Contact forces on a line: energy bounds for AAB, AAAB, AAAAB and AAAAAB with masses 3 : 2

Particles on a continuous line, at zero total momentum, have H = Σpᵢ²/2mᵢ − Σgᵢⱼ δ(xᵢ − xⱼ), with ħ = 1, masses m_A = 3 and m_B = 2, and couplings g_AA = 1 and g_AB = 2. Like particles are bosons. Bound the bottom E of the spectrum of AAB, AAAB, AAAAB and AAAAAB, and test its stability.

Bounds given as decimals are rounded outwards (lower ones down, upper ones up), and decimal values of ε down. Percentages come from the printed numbers.

Pairs. If the kinetic energy is shared out as Σaᵢⱼpᵢⱼ², with pᵢⱼ conjugate to xᵢ − xⱼ, each attractive pair contributes at least −g²/4a. With μ the reduced mass, the naive a = 1/[2μ(N − 1)], for N particles, drops the pairs' overall motion, and Hall and Post's a = (mᵢ + mⱼ)/(2μΣm) does not. Their optimized version also mixes spectators' momenta into each pᵢⱼ (particles are numbered alphabetically). Percentages are gaps to the best upper bound, relative to its size.
For AAB, the attractive pairs AA and AB get a = (1/6, 5/24) and E ≥ −3/2 + 2 × (−24/5) = −111/10 (54%), or a = (1/4, 25/96) and E ≥ −1 + 2 × (−96/25) = −217/25 (20%). With p₁₂ = (p₁ − p₂)/2 and p₁₃ = (p₁ − p₃)/2 − (1/32)p₂, the shares can be a = (0.15889, 0.30903), rounded down, and E ≥ −8.046 (12%).
For AAAB, the attractive pairs AA and AB get a = (1/9, 5/36) and E ≥ 3 × (−9/4) + 3 × (−36/5) = −567/20 (87%), or a = (2/11, 25/132) and E ≥ 3 × (−11/8) + 3 × (−132/25) ≥ −19.97 (32%). With p₁₂ = (p₁ − p₂)/2 and p₁₄ = (p₁ − p₄)/2 − (1/28)(p₂ + p₃), the shares can be a = (0.1279, 0.2464), rounded down, and E ≥ −18.04 (19%).
For AAAAB, the attractive pairs AA and AB get a = (1/12, 5/48) and E ≥ 6 × (−3) + 4 × (−48/5) = −282/5 (109%), or a = (1/7, 25/168) and E ≥ 6 × (−7/4) + 4 × (−168/25) = −1869/50 (39%). With p₁₂ = (p₁ − p₂)/2 and p₁₅ = (p₁ − p₅)/2 − (1/26)(p₂ + p₃ + p₄), the shares can be a = (0.10718, 0.20516), rounded down, and E ≥ −33.50 (24%).
For AAAAAB, the attractive pairs AA and AB get a = (1/15, 1/12) and E ≥ 10 × (−15/4) + 5 × (−12) = −195/2 (124%), or a = (2/17, 25/204) and E ≥ 10 × (−17/8) + 5 × (−204/25) = −1241/20 (43%). With p₁₂ = (p₁ − p₂)/2 and p₁₆ = (p₁ − p₆)/2 − (1/24)(p₂ + p₃ + p₄ + p₅), the shares can be a = (0.091911, 0.17647), rounded down, and E ≥ −55.54 (28%).

Orderings. Cut space into the orderings of the particles, and split each contact's g into shares y and y′ for the two orderings that meet there. In one ordering, give the particles numbers u that step up by y from left to right. Completing the squares |∂ᵢΨ + 2mᵢuᵢΨ|², with Σmu shifted to 0, absorbs those shares and leaves the energy ε = −2[Σmu² − (Σmu)²/Σm], so E ≥ min ε. One choice is y = g/2. Another is Barta's, 2mᵢuᵢ = −∂ᵢ ln ψ for ψ = exp(−Σκᵢⱼ|xᵢ − xⱼ|) with κ = μg, and then ε is ψ's local energy. Mirror images are counted together.
For AAB, κ = 3/2 (AA) and 12/5 (AB).
ordering | ε for y = g/2 | 2mu from ψ | its ε
AAB | −87/16 | −39/10, −9/10, 24/5 | −8.430
ABA | −12 | −39/10, 0, 39/10 | −5.070
Halving is limited by ABA, where u = (0, 1, 2) and E ≥ −2[14 − 8²/8] = −12 (67%). Barta's choice is limited by AAB, and gives E ≥ −8.430 (17%).
For AAAB, κ = 3/2 (AA) and 12/5 (AB).
ordering | ε for y = g/2 | 2mu from ψ | its ε
AAAB | −114/11 | −27/5, −12/5, 3/5, 36/5 | −471/25
AABA | −240/11 | −27/5, −12/5, 12/5, 27/5 | −303/25
Halving is limited by AABA, where u = (0, 1/2, 3/2, 5/2) and E ≥ −2[24 − 12²/11] = −240/11 (44%). Barta's choice is limited by AAAB, and gives E ≥ −471/25 (24%).
For AAAAB, κ = 3/2 (AA) and 12/5 (AB).
ordering | ε for y = g/2 | 2mu from ψ | its ε
AAAAB | −18 | −69/10, −39/10, −9/10, 21/10, 48/5 | −1719/50
AAABA | −135/4 | −69/10, −39/10, −9/10, 24/5, 69/10 | −243/10
AABAA | −39 | −69/10, −39/10, 0, 39/10, 69/10 | −1047/50
Halving is limited by AABAA, where u = (0, 1/2, 3/2, 5/2, 3) and E ≥ −2[51 − 21²/14] = −39 (45%). Barta's choice is limited by AAAAB, and gives E ≥ −1719/50 (27%).
For AAAAAB, κ = 3/2 (AA) and 12/5 (AB).
ordering | ε for y = g/2 | 2mu from ψ | its ε
AAAAAB | −495/17 | −42/5, −27/5, −12/5, 3/5, 18/5, 12 | −279/5
AAAABA | −831/17 | −42/5, −27/5, −12/5, 3/5, 36/5, 42/5 | −1059/25
AAABAA | −999/17 | −42/5, −27/5, −12/5, 12/5, 27/5, 42/5 | −891/25
Halving is limited by AAABAA, where u = (0, 1/2, 1, 2, 3, 7/2) and E ≥ −2[151/2 − 28²/17] = −999/17 (35%). Barta's choice is limited by AAAAAB, and gives E ≥ −279/5 (28%).

Best shares. Maximizing min ε, with y + y′ ≥ g at each contact, is a convex problem, whose solution is rounded here. The last column compares its multipliers with the orderings' probabilities in the best one-term trial state, each rounded so that they add up to 1. For AAB:
ordering | y | ε | probability
AAB | 0.5, 1.222 | −7.251 | 0.679 / 0.641
ABA | 0.778, 0.778 | −7.264 | 0.321 / 0.359
So E ≥ −7.264, and with six decimals in y, E ≥ −7.255 (0.71%, 0.04 s).
For AAAB:
ordering | y | ε | probability
AAAB | 0.5, 0.5, 1.44 | −15.32 | 0.508 / 0.463
AABA | 0.5, 1, 0.56 | −15.23 | 0.492 / 0.537
So E ≥ −15.32, and with six decimals in y, E ≥ −15.28 (0.92%, 0.01 s).
For AAAAB:
ordering | y | ε | probability
AAAAB | 0.5, 0.5, 0.5, 1.65 | −27.25 | 0.402 / 0.354
AAABA | 0.5, 0.5, 1.22, 0.35 | −27.24 | 0.399 / 0.418
AABAA | 0.5, 0.78, 0.78, 0.5 | −26.97 | 0.199 / 0.228
So E ≥ −27.25, and with six decimals in y, E ≥ −27.19 (0.82%, 0.02 s).
For AAAAAB:
ordering | y | ε | probability
AAAAAB | 0.5, 0.5, 0.5, 0.5, 1.854 | −43.75 | 0.330 / 0.281
AAAABA | 0.5, 0.5, 0.5, 1.427, 0.146 | −43.76 | 0.334 / 0.347
AAABAA | 0.5, 0.5, 1, 0.573, 0.5 | −43.76 | 0.336 / 0.372
So E ≥ −43.76 (0.74%, 0.02 s).

Upper bounds. The state exp(−Σ c × gap between neighbours) is continuous if each rate c depends only on the two groups that the gap separates, and an ordering then has weight Π1/c, as does its mirror image.
For AAB, ψ has c = 39/10 (A|AB) and 24/5 (B|AA), and the weighted mean of its unrounded ε gives E ≤ −143/20. Rates (4.1, 4.6) give −7.189, and a sum of six such terms gives −7.204 (0.2 s).
For AAAB, ψ has c = 27/5 (A|AAB), 36/5 (B|AAA) and 39/5 (AA|AB), and the weighted mean of its ε gives E ≤ −15. Rates (5.7, 6.6, 7.9) give −15.11, and a sum of six such terms gives −15.14 (1.2 s).
For AAAAB, ψ has c = 69/10 (A|AAAB), 48/5 (B|AAAA), 54/5 (AA|AAB) and 117/10 (AB|AAA), and the weighted mean of its ε gives E ≤ −267/10. Rates (7.3, 8.6, 11, 12) give −26.86, and a sum of six such terms gives −26.97 (0.6 s).
For AAAAAB, ψ has c = 42/5 (A|AAAAB), 12 (B|AAAAA), 69/5 (AA|AAAB), 78/5 (AB|AAAA) and 81/5 (AAA|AAB), and the weighted mean of its ε gives E ≤ −43. Rates (8.9, 11, 14, 15, 17) give −43.06, and a sum of six such terms gives −43.44 (1.7 s).

Result. The same method bounds the fragments, whose energies are the break-up thresholds. For AAB, −7.255 ≤ E ≤ −7.204. The thresholds obey E(AB) ≥ −12/5 and E(AA) ≥ −3/4, so AAB is stable by at least 4.8. For AAAB, −15.28 ≤ E ≤ −15.14. The thresholds obey E(AAB) ≥ −7.26, E(AB) + E(AA) ≥ −3.15 and E(AAA) ≥ −3.00, so AAAB is stable by at least 7.8. For AAAAB, −27.19 ≤ E ≤ −26.97. The thresholds obey E(AAAB) ≥ −15.28, E(AAB) + E(AA) ≥ −8.01, E(AAAA) ≥ −7.50 and E(AAA) + E(AB) ≥ −5.40, so AAAAB is stable by at least 11. For AAAAAB, −43.76 ≤ E ≤ −43.44. The thresholds obey E(AAAAB) ≥ −27.19, E(AAAB) + E(AA) ≥ −16.03, E(AAAAA) ≥ −15.00 and E(AAB) + E(AAA) ≥ −10.26, and the rest are no lower than the last, so AAAAAB is stable by at least 16.